⁴⁹Cr in the d3/2–f7/2 shell model with a surface delta force, spin 5/2

⁴⁹Cr is modelled as eight protons and nine neutrons outside an inert ³²S core, in the finite basis of the orbits 0d3/2 and 0f7/2 at ε = 0 and 2.9 MeV. They interact only through the surface delta force −4πA δ(Ω₁₂), with all radial integrals set to 1 and A = 1 MeV for pairs of isospin 0 and 0.6 MeV for isospin 1. Bound E, the lowest of the 975 levels with spin I = 5/2 and either parity.

After allowing for any numerical error, bounds are rounded outwards (lower ones down, upper ones up). Gaps come from the printed numbers.

Diagonal elements of the interaction V, in MeV:
d3/2–d3/2, J = 0…3: −1.20, −1.20, −0.24, −1.20
d3/2–f7/2, J = 2…5: −3.43, −1.14, −0.76, −1.45 (T = 0) and 0, −0.23, 0, −0.73 (T = 1)
f7/2–f7/2, J = 0…7: −2.40, −2.10, −0.57, −0.99, −0.28, −0.94, −0.14, −1.63
Between J = 0 pairs in d3/2, f7/2, V ≈ [−1.20, −1.70; −1.70, −2.40].

Average over all determinants of protons (d3/2)⁴ (f7/2)⁴, neutrons (d3/2)⁴ (f7/2)⁵. Pair counts times means of the unrounded V, isospin 0 then 1, are 10·(−1.200) + 18·(−0.400) for d3/2–d3/2, 18·(−1.500) + 54·(−0.300) for d3/2–f7/2 and 11.25·(−1.333) + 24.75·(−0.343) for f7/2–f7/2. With Σε = 26.1, this centroid, taken without regard to spin, is −59.79.

H is the sum over 136 pairs of V + (ε₁ + ε₂)/16, whose lowest eigenvalues, with their (J, T), are at least −3.367 (0⁺, 1), −3.248 (2⁻, 0), −2.872 (1⁺, 0) and −1.465 (3⁺, 0). So E ≥ 136·(−3.367) ≥ −457.92. By Sasaki's bound one pair state holds at most (17 − 1)/2 = 8 pairs, so filling the multiplets gives E ≥ 24·(−3.367) + 40·(−3.248) + 24·(−2.872) + 48·(−1.465) ≥ −349.98.

Minimizing ⟨H⟩ over two-body density matrices that obey necessary conditions gives a lower bound. Coupled to good angular momentum, the matrix has 24 entries, with ⟨I²⟩ = 35/4 (which fixes the spin only on average) and ⟨T²⟩ ≥ 3/4. D, Q and G require ⟨O†O⟩ ≥ 0 for O = aa, a†a† and a†a, and T1 and T2 require ⟨O†O + OO†⟩ ≥ 0 for a†a†a† and a†a†a, in blocks labelled by the rank, parity and isospin of O. Where a row's optimum clearly violates a block not yet imposed, one is named.
conditions | blocks, largest size | E ≥ | gap | violated eigenvalue | time
D | 16, 2 | −313.17 | 3745% | G(1⁺, 0): −13 | 9 ms
DQ | 32, 2 | −98.51 | 488% | G(1⁺, 0): −1.2 | 20 ms
DG | 40, 2 | −73.43 | 107% | Q(0⁺, 1): −0.23 | 30 ms
DQG | 56, 2 | −72.53 | 93% | T2(3/2⁻, 1/2): −0.23 | 40 ms
+T1 | 89, 7 | −72.53 | 93% | T2(3/2⁻, 1/2): −0.23 | 80 ms
+T2 | 128, 20 | −69.61 | 49% | – | 0.2 s
From above, diagonalization in the better parity sector (4,039 states, 1 s) gives −66.38. So −69.61 ≤ E ≤ −66.38 MeV, with the lower bound from the +T2 row, whose own certificate isn't printed. Gaps to that upper bound are shares of 6.59 MeV, the trial state's gain below the centroid.

In the trial state, the DQG certificate's squares make up its gap of 6.15 MeV (G 94%, Q 6%). Of its 24 G blocks, these matter most. Listed, from unrounded values, are the lowest eigenvalue at the DQ optimum, the MeV lost if the block is dropped, its squares' value in the trial state, and the main transitions in its leading square.
block | eigenvalue | loss | value | transitions
(3⁺, 0) | −1.20 | 3.4 | 0.95 | 86% f7/2→f7/2, 14% d3/2→d3/2
(1⁺, 1) | −0.70 | 1.8 | 0.99 | 62% f7/2→f7/2, 38% d3/2→d3/2
(5⁺, 0) | −0.57 | 1.4 | 1.29 | 100% f7/2→f7/2
(2⁻, 1) | −0.10 | 0.88 | 1.37 | 76% f7/2→d3/2, 24% d3/2→f7/2
(1⁺, 0) | −1.20 | 0.48 | 0.06 | 97% d3/2→d3/2
(2⁻, 0) | −0.86 | 0.48 | 0.15 | 90% f7/2→d3/2, 10% d3/2→f7/2
(4⁻, 0) | −0.86 | 0.36 | 0.47 | 84% f7/2→d3/2, 16% d3/2→f7/2
(2⁺, 1) | 0.17 | 0.15 | 0.49 | 84% f7/2→f7/2, 16% d3/2→d3/2

The orbits' occupations (uncertified), and the number of pairs in the fullest J = 0 isotriplet:
optimum | d3/2 | f7/2 | pairs
DQ | 6.08 | 10.92 | 14.22
DQG | 6.87 | 10.13 | 3.80
+T1 | 6.87 | 10.13 | 3.80
+T2 | 7.14 | 9.86 | 3.74
diagonalization | 7.54 | 9.46 | 3.02

With ⟨H⟩ ≤ −66.38 added, the last rung proves that the lowest state has, on average, 5.44 to 8.00 nucleons in d3/2 and 8.99 to 11.56 in f7/2.